Weighted clusters for a Kitaev–Heisenberg-type model on the square-hexagon-dodecagon lattice, K = (−1, −1, −1), J = 0.1

Spins 1/2 with Pauli matrices σ = (X, Y, Z) sit on the infinite square-hexagon-dodecagon lattice (4.6.12). Its 2D cell has twelve sites (A1 to A12), and A11(−1,0) is A11 shifted by (−1,0) cells. Each cell's 18 bonds form three symmetry classes:
class 1, K₁ = −1: x-bonds A1–A2, A3–A5, A6–A7; y-bonds A4–A9, A8–A12, A10–A11 (making dimers)
class 2, K₂ = −1: z-bonds A1–A12, A2–A8, A3–A4, A5–A9, A6–A11, A7–A10 (making dimers)
class 3, K₃ = −1: x-bonds A4–A11(−1,0), A8–A9(0,1), A10–A12(1,−1); y-bonds A1–A3, A2–A6, A5–A7 (making dimers)
H = Σ K σᵞᵢσᵞⱼ + J Σ σᵢ·σⱼ counts each bond once, with J = 0.1. Here γ is the bond's own axis. Bound the ground-state energy per site, e.

Bounds are rounded outwards (lower ones down, upper ones up), and a tiny safety margin can shift even round values. Gaps and percentages come from the printed numbers.

Let k₁, k₂, k₃ be the means of ⟨σᵞσᵞ⟩ over each class and c₁, c₂, c₃ those of ⟨σ·σ⟩ over each class. Then e = −0.5 k₁ − 0.5 k₂ − 0.5 k₃ + 0.05 c₁ + 0.05 c₂ + 0.05 c₃. A symmetry that permutes the bonds' axes permutes X, Y and Z with them, by a rotation that includes time reversal if the permutation is odd. One bond is diagonal in Bell states, with levels 0.7, 1.1, −0.9, −0.9. Term by term, e ≥ −(3/2) × 0.9 = −1.3500.

Any state bounds e from above. These repeat a unit along the given cell vectors, perhaps with commuting or disjoint gates on top, so that interval arithmetic can evaluate them on the infinite lattice.
optimized unit | repeated by | e ≤
twelve unentangled spins | (1,0) (0,1) | −0.55 + 10⁻⁶
twelve spins with 18 commuting gates exp(−iθSᶻSᶻ), one a bond, in local axes | (1,0) (0,1) | −0.6966
two 12-site clusters | (1,0) (1,−2) | −0.6998
two 12-site clusters joined by four 4-site gates | (1,0) (1,−2) | −0.7327

For Anderson's cluster bound, spread one cell's total couplings, −6 for k₁, −6 for k₂, −6 for k₃, 0.6 for c₁, 0.6 for c₂ and 0.6 for c₃, over the matching terms in a cluster, to make an operator W. Averaged over its symmetry copies, ⟨W⟩ = 12e in the ground state, so e ≥ λ/12 for its lowest eigenvalue λ. The weights can be tuned, and other terms added with weights that cancel over equivalent places, since neither changes that average. These are five of 35 clusters tried with tuned weights, each the best trade-off of bound and simplicity in its size range, except III, picked as a weaker contrast:
I, a class-2 bond with its four neighbours: A1, A12, A2, A8, A3, A10(−1,1)
II, A1 with its three neighbours and four further sites: A1, A2, A3, A12, A8, A6, A10(−1,1), A4
III, a square with its four neighbours: A1, A2, A8, A12, A3, A6, A9(0,1), A10(−1,1)
IV, A1 with its three neighbours and seven further sites: A1, A2, A3, A12, A8, A6, A5, A10(−1,1), A4, A7, A9
V, a hexagon with its six neighbours: A1, A2, A6, A7, A5, A3, A4, A8, A9, A10, A11, A12

The table has certified lower bounds on e, with the number of free weights in brackets. The gap is from a row's best bound to the best trial state's energy, relative to that energy's magnitude, 0.7327.
cluster | sites | bonds by class | equal weights | tuned weights | added pair terms | added four-site terms | gap | seconds
I | 6 | 2+2+2 | −0.8513 | −0.7955 (2) | −0.7925 (4) | −0.7899 (7) | 7.8% | 0.2
II | 8 | 2+3+3 | −0.8220 | −0.7811 (10) | −0.7783 (48) | not run | 6.2% | 1
III | 8 | 2+2+4 | −0.7884 | none free | none free | none free | 7.6% | 0.1
IV | 11 | 5+4+4 | −0.8054 | −0.7616 (20) | −0.7572 (122) | not run | 3.3% | 34
V | 12 | 6+6+3 | −0.8168 | −0.7677 (2) | −0.7673 (6) | not run | 4.7% | 2
On IV, tuned weights close 60% of the gap from −0.8054 and added pair terms 6.1%. The 11 sites of IV beat the 12 of V by 0.0101.

Number the sites of V from 1 to 12. Each row's terms share its weight evenly.
for | terms | equal weight | mean in a ground state of that W | tuned weight
k₁ | 1–2, 3–4, 5–6 | −3 | 0.383 | −5.85
k₁ | 7–9, 8–12, 10–11 | −3 | 0.785 | −0.15
k₂ | 1–12, 2–8, 3–11, 4–10, 5–9, 6–7 | −6 | 0.501 | −6
k₃ | 1–6, 2–3, 4–5 | −6 | 0.696 | −6
c₁ | 1–2, 3–4, 5–6 | 0.3 | 0.596 | 0.85
c₁ | 7–9, 8–12, 10–11 | 0.3 | 0.579 | −0.25
c₂ | 1–12, 2–8, 3–11, 4–10, 5–9, 6–7 | 0.6 | 0.260 | 0.6
c₃ | 1–6, 2–3, 4–5 | 0.6 | 0.626 | 0.6
Equal weights let k₁ be 0.383 on 1–2 but 0.785 on the equivalent 7–9. Tuning gives these two terms the weights −2.0 and −0.050, and both means become 0.516 in a mixture of the tuned W's lowest states. With these rounded weights, interval Cholesky factorization proves W ≥ −9.2120, so e ≥ −0.7677.

That optimum still tells apart operators that the lattice makes equivalent. Added terms equalize the set below, the best of up to four tried, using one of the four further free weights.
added terms | mean beforehand | weight
Y₁Y₂, Y₃Y₄, Y₅Y₆ | 0.104 | −0.2
X₇X₉, X₈X₁₂, X₁₀X₁₁ | 0.148 | 0.2
The eight earlier weights are now −6, 0, −6, −6, 0.9, −0.3, 0.6, 0.6. With this rounding, W ≥ −9.2073, so e ≥ −0.7673, a gain of 0.0004.

The best lower bound is the table's entry for IV with added pair terms, whose certificate isn't printed. So −0.7572 ≤ e ≤ −0.7327, which is 0.1827 to 0.2072 below the unentangled state's −0.55. Diagonalizing 12 sites with periods (1,0) (0,1) gives an uncertified −0.7434.
uncertified mean | optimum of cluster IV | best trial state | difference × coefficient in e
k₁ | 0.5666 | 0.6136 | −0.0235
k₂ | 0.5919 | 0.6286 | −0.0184
k₃ | 0.4913 | 0.3592 | 0.0661
c₁ | 0.4635 | 0.4479 | −0.0008
c₂ | 0.5131 | 0.5962 | 0.0042
c₃ | 0.3778 | 0.3152 | −0.0031
The last column adds up to 0.0245, which is cluster IV's gap.

Retuning cluster IV, without added terms, at other values of J gives these bounds, beside some of its uncertified means:
J | e ≥ | c₁ | c₂ | c₃
−0.5 | −1.4193 | 0.91 | 0.88 | 0.88
−0.3 | −1.1597 | 0.86 | 0.83 | 0.81
−0.1 | −0.9289 | 0.73 | 0.71 | 0.64
0.3 | −0.6988 | −0.40 | 0.79 | −0.40
0.5 | −0.7501 | −1.00 | 1.00 | −1.00
0.9 | −1.3561 | −1.64 | −1.56 | −1.34
Used as a trial state at another J, the original ground state has energy e + (0.5 c₁ + 0.5 c₂ + 0.5 c₃)(J − 0.1), which can't be below that row's bound. Since e ≤ −0.7327, J = 0.3 gives 0.5 c₁ + 0.5 c₂ + 0.5 c₃ ≥ (−0.6988 + 0.7327)/0.2 ≥ 0.169 and J = −0.1 gives 0.5 c₁ + 0.5 c₂ + 0.5 c₃ ≤ (−0.9289 + 0.7327)/(−0.2) ≤ 0.981.